The inverse-distance sum at O in SeO₂ from energy bounds alone

SeO₂ lies in the yz plane, with z pointing from Se along the bisector of its two equal bonds. It has Se–O = 1.61 Å and ∠OSeO = 115°. Ĥ is the Coulomb Hamiltonian of 14 electrons (36 more are frozen) in 10 orbitals: 10a₁² 6b₂² 11a₁² 4b₁² 7b₂² 12a₁² 2a₂² of Hartree–Fock (RHF) in cc-pVDZ, and the 3 virtual combinations closest to the STO-3G space. Its rounded integrals define a finite-basis problem, not the continuum one. Energies are in mEh, with totals counted from E(RHF) = −2549.409 Eh. The Fock levels are 10a₁ −858 (51% on Se), 6b₂ −630 (78% on O), 11a₁ −624 (62% on O), 4b₁ −589 (54% on O), 7b₂ −500 (100% on O), 12a₁ −467 (73% on O), 2a₂ −465 (100% on O), 5b₁ 29 (54% on Se), 13a₁ 332 (53% on Se) and 8b₂ 372 (62% on Se). Percentages are uncertified weights of orbitals on sets of like atoms and, below, of vectors in excitations i → a of the RHF determinant (only the largest are listed).

ψ is the lowest of 1294 ¹A₁ states (in C₂v), and A is the inverse-distance sum at O, Σ1/r over the active electrons, with r measured from the O nucleus, averaged over the 2 such atoms (in a₀⁻¹). Operators are projected on these states. Enclose ⟨A⟩ in ψ from the concavity of the lowest energy of Ĥ + λA, using a sharp floor under the second level and these trial states, found anew at each λ in fixed orbitals: configuration interaction truncated by excitation rank. Bounds are rounded outwards. Widths are taken from the printed bounds; other table entries, intermediate steps and diagnostics use unrounded values.

As exceptions, the worked example's bounds on ⟨A⟩, its δ, each λ* and ratios quoted in the text come from the printed numbers. The Ritz bound U is rounded up, and Temple's L down.

Shell by shell, RHF gives 2×0.4692 (10a₁) + 2×0.5762 (6b₂) + 2×0.5047 (11a₁) + 2×0.4715 (4b₁) + 2×0.6271 (7b₂) + 2×0.5201 (12a₁) + 2×0.5967 (2a₂) ≈ 7.531. A's spectrum lies between A₋ = 6.59 and A₊ = 8.85. With ψ as a trial state, the lowest ¹A₁ level of Ĥ + λ(A − 7.53) obeys E₀(λ) ≤ E₀(0) + λ(⟨A⟩ − 7.53). So ⟨A⟩ is enclosed by a Ritz bound U ≥ E₀(0) and Temple's L = E − σ²/(β − E) ≤ E₀(±λ), where E and σ are a trial state's mean energy and spread. β is the second level (at λ = 0, 49% 4b₁ → 5b₁) rounded down, and is proved by an untimed Cholesky factorization after lifting the lowest state. λ is in mEh per a₀⁻¹.

CISDT (308 functions) has U = −124.5. At λ = 500, L = −179.93 − 118.32²/(117 + 179.93) ≈ −227.1, so ⟨A⟩ ≥ 7.53 + (−227.1 + 124.5)/500 ≈ 7.32. At λ = −500, L = −145.05 − 91.250²/(143 + 145.05) ≈ −174.0, so ⟨A⟩ ≤ 7.53 + (−124.5 + 174.0)/500 ≈ 7.63.
λ | E | σ | β | L | ⟨A⟩
−2000 | −727.0 | 107 | −380 | −760.3 | ≤ 7.85
−1000 | −247.9 | 107 | 38 | −287.8 | ≤ 7.70
−500 | −145.1 | 91.3 | 143 | −174.0 | ≤ 7.63
−200 | −123.2 | 96.4 | 167 | −155.3 | ≤ 7.69
−100 | −122.3 | 99.2 | 169 | −156.2 | ≤ 7.85
0 | −124.6 | 102 | 169 | −160.2 | –
100 | −129.9 | 105 | 166 | −167.3 | ≥ 7.10
200 | −138.1 | 108 | 161 | −177.4 | ≥ 7.26
500 | −179.9 | 118 | 117 | −227.1 | ≥ 7.32
1000 | −301.4 | 138 | −9 | −366.8 | ≥ 7.28
2000 | −704.3 | 172 | −389 | −798.6 | ≥ 7.19

Summed over excited states, the uncertified curvature −E₀″(0) is χ = 2×0.0880²/299 (49% 4b₁ → 5b₁) + 2×0.160²/708 (16% 12a₁ 2a₂² → 5b₁² 13a₁) + 2×0.113²/761 (13% 6b₂ 2a₂ → 5b₁ 13a₁) + 2×0.131²/774 (25% 10a₁ → 13a₁) + … ≈ 0.000306. If the uncertainty δ = U − L(0) = 35.7 and χ stayed constant, ±λ would give a width of 2δ/λ + χλ, which is least, 0.30, at λ* = √(71.4/0.000306) ≈ 480. Of the actual 0.31, rounding aside, about 50% comes from curvature, 43% from the errors of L and the rest from the error of U.

For each trial space, trying round λ in a range set by λ*, the excitation gap and A's spread, and with the width in units of 0.0419, the distance from RHF's 7.5313 to the uncertified true 7.4894:
trial | dimension | ms each | δ | λ* | best λ tried | lower | upper | width
RHF | 1 | <0.1 | 960 | 2500 | ±500 | A₋ | A₊ | 54
CISD | 74 | 0.3 | 130 | 920 | ±1000 | 7.21 | 7.85 | 15
CISDT | 308 | 3 | 36 | 480 | ±500 | 7.32 | 7.63 | 7.4
CISDTQ | 785 | 30 | 6.5 | 210 | ±200 | 7.42 | 7.56 | 3.3
CISDTQ5 | 1155 | 110 | 0.45 | 54 | ±50 | 7.472 | 7.507 | 0.84

From CISDT to CISDTQ5, δ shrinks 80-fold and the width 8.9-fold. The RHF value, 7.5313, is first excluded by CISDTQ5, and that proves that correlation in this space lowers ⟨A⟩ by 0.024 to 0.060 a₀⁻¹. Of the uncertified shift, −0.0419, changes of occupation (chiefly 4b₁ −0.042, 2a₂ −0.097, 5b₁ +0.143, 13a₁ +0.059 and 8b₂ +0.045) supply −0.0074. The other −0.0345 is off-diagonal, A_pq times the density matrix, with its largest terms from 4b₁–5b₁ (2×0.188×(−0.118) ≈ −0.044) and 12a₁–13a₁ (2×0.0704×0.0915 ≈ 0.013).

Varying Se–O, with new orbitals but λ kept near its best value above, CISDTQ5 gives:
Se–O | RHF value | β − U | δ | λ | lower | upper
1.40 Å | 7.946 | 455 | 0.054 | ±20 | 7.906 | 7.918
1.61 Å | 7.531 | 298 | 0.45 | ±50 | 7.472 | 7.507
1.90 Å | 7.017 | 155 | 3.9 | ±200 | 6.92 | 7.04
2.20 Å | 6.591 | 55 | 6.9 | ±200 | 6.48 | 6.64
2.60 Å | 6.176 | 8 | 4.3 | ±200 | 6.14 | 6.25

So ⟨A⟩ falls at each step from 1.40 Å to 2.60 Å.